The second gap of the optical superlattice −cos 2x + 1.5 cos 4x

An atom on the infinite line has H = −d²/dx² + V with V = −cos 2x + 1.5 cos 4x, of period π, in recoil units. Bound the gap between bands 2 and 3.

Bounds are rounded outwards (lower ones down, upper ones up). Percentages, and bounds on the gap for this V, come from the printed numbers.

V is even, so by Floquet theory gap n lies between the levels aₙ and bₙ that grow out of cos nx and sin nx. Here they are a₂ and b₂, of period π. Subdividing the period proves V ≥ v = −1.59, against −2.5 from the amplitudes alone.

a₂ is the second level among 1, cos 2x, cos 4x, …, where
V × 1 = −cos 2x + 1.5 cos 4x
V cos 2x = −0.5 + 0.75 cos 2x − 0.5 cos 4x + 0.75 cos 6x
V cos 4x = 0.75 − 0.5 cos 2x − 0.5 cos 6x + 0.75 cos 8x
Twice the mean of f(H − E)g, for f and g up to cos 4x, is the matrix

  [−2E, −1, 1.5]
  [−1, 4.75 − E, −0.5]
  [1.5, −0.5, 16 − E]

At E = 4.817 its pivots in Gaussian elimination (exact in sign) are −9.63, 0.0368 and −0.267. As two are negative, min–max gives a₂ < 4.817. On the omitted waves H − E ≥ q² + v − E, where q ≥ 6 is the wave number. So the Schur complement is at least the matrix minus Σ uuᵀ/(q² + v − E), with u each wave's column of couplings. For the lower bound take E = 4.798:

omitted | u | denominator
cos 6x | (0, 0.75, −0.5) | 36 − 1.59 − 4.798 = 29.612
cos 8x | (0, 0, 0.75) | 64 − 1.59 − 4.798 = 57.612

The entries that change are
(2, 2): −0.048 − 0.5625/29.612 ≈ −0.0670
(2, 3): −0.5 + 0.375/29.612 ≈ −0.4873
(3, 3): 11.202 − 0.25/29.612 − 0.5625/57.612 ≈ 11.1838

The pivots become −9.60, 0.0372 and 0.286. As only one is negative, a₂ ≥ 4.798.

b₂ is the lowest level among sin 2x, sin 4x, sin 6x, …, where
V sin 2x = −0.75 sin 2x − 0.5 sin 4x + 0.75 sin 6x
V sin 4x = −0.5 sin 2x − 0.5 sin 6x + 0.75 sin 8x
V sin 6x = 0.75 sin 2x − 0.5 sin 4x − 0.5 sin 8x + 0.75 sin 10x
Up to sin 6x the matrix is

  [3.25 − E, −0.5, 0.75]
  [−0.5, 16 − E, −0.5]
  [0.75, −0.5, 36 − E]

At E = 3.215 its pivots are 0.0350, 5.64 and −1.78. As one is negative, b₂ < 3.215. For the lower bound take E = 3.214:

omitted | u | denominator
sin 8x | (0, 0.75, −0.5) | 64 − 1.59 − 3.214 = 59.196
sin 10x | (0, 0, 0.75) | 100 − 1.59 − 3.214 = 95.196

The entries that change are
(2, 2): 12.786 − 0.5625/59.196 ≈ 12.7765
(2, 3): −0.5 + 0.375/59.196 ≈ −0.4937
(3, 3): 32.786 − 0.25/59.196 − 0.5625/95.196 ≈ 32.7759

The pivots become 0.0360, 5.83 and 0.267. As none is negative, b₂ ≥ 3.214.

So 1.583 ≤ a₂ − b₂ ≤ 1.603. With other numbers of waves in each sector:

waves | b₂ | a₂ | uncertainty/gap | time
2 | [3.213, 3.231] | [4.791, 4.854] | 5.1% | 2 ms
3 | [3.214133, 3.214164] | [4.798, 4.817] | 1.2% | 2 ms
4 | [3.2141346, 3.2141375] | [4.799766, 4.799820] | 0.0036% | 2 ms
5 | [3.21413468, 3.21413469] | [4.7997683, 4.7997714] | 0.00020% | 2 ms

The gap therefore lies in [1.58563361, 1.58563672].

Perturbatively, a₂ − b₂ is about twice the amplitude for scattering from wave number −2 to 2. Keeping only forward steps:
−2 → 0 → 2: (−0.5)×(−0.5)/4 ≈ 0.0625
−2 → 2: 0.75
Twice their sum is about 1.63, which is 1.03 times the true value.

Changing one amplitude:

amplitude of cos 4x | a₂ − b₂
−1.5 | [−1.34, −1.33]
0 | [0.121, 0.122]
0.75 | [0.853, 0.854]
1.5 | [1.58, 1.59]
3 | [3.05, 3.06]
4.5 | [4.51, 4.52]

The change of sign proves that gap 2 closes for some amplitude between −1.5 and 0.